Quantum Max Cut on a graph with 6 vertices and 6 edges, with weights

On 6 qubits, hᵢⱼ = (1 − SWAPᵢⱼ)/2 projects on a singlet. Bound the top eigenvalue λ of Σ w hᵢⱼ over the 6 edges:
w = 2 on 1–2, 2–3, 2–4, 5–6
w = 1 on 2–5, 2–6

Bounds are rounded outwards (lower ones down, upper ones up). Percentages come from the printed bounds, and the share of λ that the matching achieves is rounded down.

Any state's score bounds λ from below. A maximum cut, {1,3,4,6} | {2,5}, misses 2–5, and scores 9/2 as a product state. Singlets on the matching 2–4, 5–6 leave 1/4 on the other edges, and score 4 + 6/4 = 5.5.

From above, a star of d edges has Σh ≤ (d+1)/2, so the positive parts of 2⟨h⟩ − 1 form a fractional matching. Its dual, yᵢ + yⱼ ≥ w with y = 2 on {2,5} (0 elsewhere), gives λ ≤ (10 + 4)/2 = 7.

Squares of Hermitian operators are nonnegative, and expand by h² = h and {hᵢⱼ, hᵢₖ} = (hᵢⱼ + hᵢₖ − hⱼₖ)/2.
  (2 − (h₁₂ + h₂₃ + h₂₄))² = 4 − 2(h₁₂ + h₂₃ + h₂₄) − 0.5(h₁₃ + h₁₄ + h₃₄), weight 6
  (3 − 2(h₂₅ + h₂₆ + h₅₆))² = 9 − 6(h₂₅ + h₂₆ + h₅₆), weight 1
The weighted sum is ≥ 0, with constant 6×4 + 9 = 33. Dropping non-edges, each coefficient of −h should reach 6w:
  1–2, 2–3, 2–4: 6×2 = 12
  2–5, 2–6: 6
  5–6: 6, short by 6
Since h ≤ 1, λ ≤ (33 + 6)/6 = 6.5.

An eigenstate of total spin 1 attains this, so λ = 6.5 exactly, and the stars are 7.7% off. At level k of a hierarchy, a semidefinite program finds the best sum of squares of degree-k polynomials in Paulis or swaps:
  Pauli level 1 (5 moments): λ ≤ 8.6876, 34% off
  swap level 1 (13 moments): λ ≤ 6.50001, <0.001% off

Total spin 3 scores 0. For each lower total spin S, the top eigenvalue, and its bound from swap level 1 with ⟨hS²⟩ = S(S+1)⟨h⟩ imposed:
  S = 2, irrep [5,1], dimension 6 − 1 = 5: x/2 ≈ 4.886, where x² − 11x + 12 = 0; bound 4.887
  S = 1, irrep [4,2], dimension 15 − 6 = 9: 6.5; bound 6.501
  S = 0, irrep [3,3], dimension 20 − 15 = 5: 5.5; bound 5.501
Only S = 1 has a bound reaching λ.

By the printed squares alone, the matching achieves 5.5/6.5 ≥ 84.6% of λ.